Lower bounds from spin-reflection positivity for an open chain of 8 sites in the Hubbard model

The eight sites have one orbital each, and the seven bonds are 1–2–…–8. The Hamiltonian is H = −t Σ hᵢⱼ + U Σ nᵢ↑nᵢ↓, where hᵢⱼ = Σσ (c†ᵢσ cⱼσ + h.c.) hops along a bond. Here t = 1 and U = 4, so energies are in units of t.

E(M) is the lowest energy of this finite lattice model with eight electrons and Sᶻ = M, that is, with total spin at least M. We certify these energies and the spin gap.

Bounds are rounded outwards (lower ones down, upper ones up), unless marked ≈. Differences and percentages come from the printed numbers, and errors marked < are rounded up.

Sites 1, 3, 5 and 7 form one sublattice, against four in the other, and we start from half the difference, M = 0. Exchange particles and holes for the down spins, with a sign on one sublattice. A state becomes a 70×70 matrix W, indexed by the occupations a of four up electrons and b of four down holes. H acts as L(W) = TW + WT + D∘W, where T is the spinless hopping, ∘ multiplies entries, and D(a, b) = 16 − 4a·b. The cross term is minus a Gram matrix.

Replacing a Hermitian W by |W| can't raise that term and changes no other, so some lowest state has W₀ ⪰ 0 (Lieb). If W ≻ 0 and L(W) ⪰ eW, then E(0) tr(W₀W) = tr(W₀L(W)) ≥ e tr(W₀W). This matrix form of Barta's bound needs only 70×70 factorizations for 4,900 amplitudes. The one-electron levels are ±1.879, ±1.532, ±1 and ±0.347. W = 1 has L(W) = 2T, so the lowest four give e ≈ 2×(−4.758) = −9.516. The best determinant found gives −3.31065 and a converged Lanczos vector −4.23580. Errors below are measured from the latter, as shares of the correlation energy between the two, 0.92515.

The matrix exp(−βT) is a projected spin-density-wave state, and multiplying its entries by exp(−gD), a Gutzwiller factor, keeps it positive. With tr W² = 1 and δ = 10⁻⁷ added to the diagonal, the largest e and the Rayleigh quotient bracket E(0) (a dash is below −100):

β | g = 0 | g = 0.05 | g = 0.1 | g = 0.2 | g = 0.3
0.3 | [−5.6, −3.1] | [−6.1, −2.8] | [−6.6, −2.5] | [−7.4, −1.8] | [−8.0, −1.3]
0.5 | [−11.3, −3.64] | [−4.89, −3.61] | [−5.4, −3.40] | [−6.4, −2.7] | [−7.2, −2.0]
0.7 | [−33, −3.51] | [−11.0, −3.81] | [−4.77, −3.83] | [−5.7, −3.34] | [−6.7, −2.5]
1.5 | [–, −2.3] | [−38, −3.25] | [−15, −3.83] | [−5.8, −4.09] | [−5.8, −3.55]
3 | [–, −1.7] | [−55, −2.7] | [−25, −3.46] | [−12.2, −4.02] | [−9.4, −3.68]
10 | [–, −1.5] | [−86, −2.5] | [−44, −3.31] | [−24, −3.91] | [−16, −3.64]

The best lower bound here, at β = 0.7 and g = 0.1, errs by 58%, and the best upper bound, at β = 1.5 and g = 0.2, by 16%. Lanczos vectors grown from W = 1 needn't be positive, so δ is tuned for their lower bounds.

steps | least eigenvalue of W | δ | E(0) ≥ | error | E(0) ≤ | error
4 | −0.01 | 0.1 | −5.24 | 109% | −3.700 | 58%
8 | −0.008 | 0.1 | −5.28 | 113% | −4.190 | 5.0%
12 | −2×10⁻⁴ | 0.01 | −4.71 | 51% | −4.2329 | 0.31%
16 | −3×10⁻⁴ | 0.003 | −4.44 | 22% | −4.23560 | 0.022%
24 | 3×10⁻⁵ | 10⁻⁴ | −4.250 | 1.5% | −4.23580 | <0.002%

After 61 Lanczos steps, W's eigenvalues begin 0.723, 0.406, 0.286, 0.229 and 0.197. With δ = 10⁻⁷ it proves −4.23582 ≤ E(0) ≤ −4.23580, in 0.02 s. Other sectors go the same way.

M | size of W | free electrons | E(M) ≥ | E(M) ≤ | E(M) − E(M − 1)
0 | 70 | −9.516 | −4.2359 | −4.2358 | –
1 | 56 | −8.822 | −3.9166 | −3.9164 | [0.3192, 0.3195]
2 | 28 | −6.822 | −2.9727 | −2.9726 | [0.9437, 0.9440]
3 | 8 | −3.758 | −1.5973 | −1.5972 | [1.3753, 1.3755]
4 | 1 | 0.000 | 0.0000 | 0.0000 | [1.5972, 1.5973]

So the ground state is a singlet, and the lowest state of higher spin is 0.3192 to 0.3195 above it, against 0.694 for free electrons.